Stretching zero-point energy of nitrosomethane

Consider the 5 bonds of nitrosomethane (SMILES CN=O), leaving out all other motion: 1 is N–O (1.200 Å, a = 2.39 Å⁻¹); 2 is C–N (1.479 Å, a = 2.3 Å⁻¹); 3 and 4 are C–H (1.103 Å, a = 1.93 Å⁻¹); 5 is C–H (1.102 Å, a = 1.94 Å⁻¹). With Δrᵢ a bond's extension and aᵢ its Morse parameter, let xᵢ = aᵢΔrᵢ ∈ ℝ, pᵢ = −i∂/∂xᵢ and yᵢ = 1 − exp(−xᵢ). Wilson's kinetic matrix and B3LYP/def2-SVP force constants, rounded and without couplings under 0.4%, give symmetric matrices g and f. In cm⁻¹, H = p·gp + y·fy, with

p·gp = 12.9p₁² + 13.8p₂² + 67.5(p₃² + p₄²) + 68.2p₅² − 5.4p₁p₂ − 3.7(p₂p₃ + p₂p₄) − 4.6p₂p₅ − 3.1p₃p₄ − 3.9(p₃p₅ + p₄p₅),
y·fy = 59500y₁² + 17100y₂² + 35700(y₃² + y₄²) + 35400y₅² + 11000y₁y₂ + 500y₁y₅ + 1100(y₂y₃ + y₂y₄) + 1200y₂y₅ + 330y₃y₄.

Bound its lowest eigenvalue E. All claims are about this model, not about experiment.

Bounds, including any figure marked "at least", are rounded outwards (lower ones down, upper ones up); within lower bounds, ε and d·η/2 are rounded up, and the bonds' energies down. The percentages below come from the printed numbers.

Uncoupled, each bond would be a Morse oscillator with energy √(gᵢᵢfᵢᵢ) − gᵢᵢ/4, in all 872.874 + 482.328 + 2·1535.462 + 1536.745 = 5962.871. Since |2gᵢⱼpᵢpⱼ| ≤ ε(gᵢᵢpᵢ² + gⱼⱼpⱼ²) for ε = |gᵢⱼ|/√(gᵢᵢgⱼⱼ), and likewise for f, paying for the cross terms leaves the shares (0.797, 0.6, 0.887, 0.887, 0.867) of the gᵢᵢ and (0.821, 0.756, 0.972, 0.972, 0.969) of the fᵢᵢ. So E ≥ 706.11 + 325.1 + 2·1426.41 + 1409.39 = 5293.42, and with one quantum in bond 2 the next level is at least 5931.2.

Completing a square with any vector field F(x) gives p·gp ≥ div F − F·g⁻¹F. Take F = N(y − η) for a matrix N with diagonal d, so that div F = Σdᵢ(1 − yᵢ), and put η = f⁻¹d/2. What remains is a quadratic form, and

E ≥ tr N − d·η/2 whenever f − Nᵀg⁻¹N ⪰ 0.

For N = diag(836.4, 410.4, 1487.6, 1487.6, 1476.5) that matrix has the pivots 2920, 4190, 2450, 2020, 0.343, and E ≥ 5698.5 − 50.17. The choice N = √(gf) makes the matrix vanish. Its trace is half the sum of the harmonic frequencies 942.1, 1730.5, 3023.2, 3132.9, 3156.6, which before their rounding is at least 5992.65. It has d = (868.26, 467.97, 1551.70, 1551.70, 1553.01) and η = (0.00633, 0.00950, 0.0215, 0.0215, 0.0217), whose unrounded values give d·η/2 ≤ 55.19.

From above, take the product of exp(−bᵢ(1 − mᵢ)xᵢ + bᵢyᵢ), with b = (67.91, 35.2, 23, 23, 22.78) and means ⟨y⟩ = m = (0.00634, 0.01, 0.0215, 0.0215, 0.0217). Its energy is 2954.76 (kinetic) + 2954.71 (variances) + 55.43 (m·fm). Ritz's method multiplies it by polynomials in y. Each distance below is to the best opposite bound, 5937.46 or 5937.60, relative to the anharmonic correction 55.19.

method | bound | distance | time
N diagonal | ≥ 5648.33 | 524% | 30 ms
N on bonds that meet (19 entries) | ≥ 5936.3 | 2.4% | 40 ms
N full (25 entries) | ≥ 5937.46 | 0.25% | 7 ms
degree 0 (1 function) | ≤ 5964.9 | 50% | 40 ms
degree 2 (21 functions) | ≤ 5938.33 | 1.6% | 40 ms
degree 4 (126 functions) | ≤ 5937.62 | 0.29% | 50 ms
degree 6 (462 functions) | ≤ 5937.60 | 0.25% | 50 ms

Temple's inequality cannot start, since 5931.2 is 6.40 below the trial energy. So 5937.46 ≤ E ≤ 5937.60 for nitrosomethane, and the uncoupled value is too high by at least 25.

Forcing some entries of N to zero, and maximizing its trace again, shows what the 5 kinds of pair with the largest |NᵢⱼNⱼᵢ| are worth; the loss is the fall in the lower bound. Couplings are relative to the geometric mean of the diagonal, and the correlation of the y's is the Ritz state's.

pairs | bonds | in g | in f | correlation | loss
(1,2) | N–O, C–N | −0.202 | 0.172 | −0.179 | 21
(3,5) (4,5) | C–H, C–H | −0.029 | 0 | −0.014 | 63
(3,4) | C–H, C–H | −0.023 | 0.005 | −0.014 | 28
(2,3) (2,4) | C–N, C–H | −0.061 | 0.022 | −0.036 | 37
(2,5) | C–N, C–H | −0.075 | 0.024 | −0.042 | 34

For other masses, recalculate the full N, and the Ritz value at degree 6 with b and m adapted to the new g. A deuteron on bond 3 makes g₃₃ = 36.37 and 5531.29 ≤ E ≤ 5531.42. A deuteron on bond 5 makes g₅₅ = 36.75 and 5530.66 ≤ E ≤ 5530.80. In this model deuterium therefore prefers bond 5 (C–H), by at least 0.49 cm⁻¹.

Gaps and ratios use the printed bounds unless stated. Intermediate decimals and uncertified values are each rounded from full precision. The final lower bound is that of the full N, kept to eight decimals.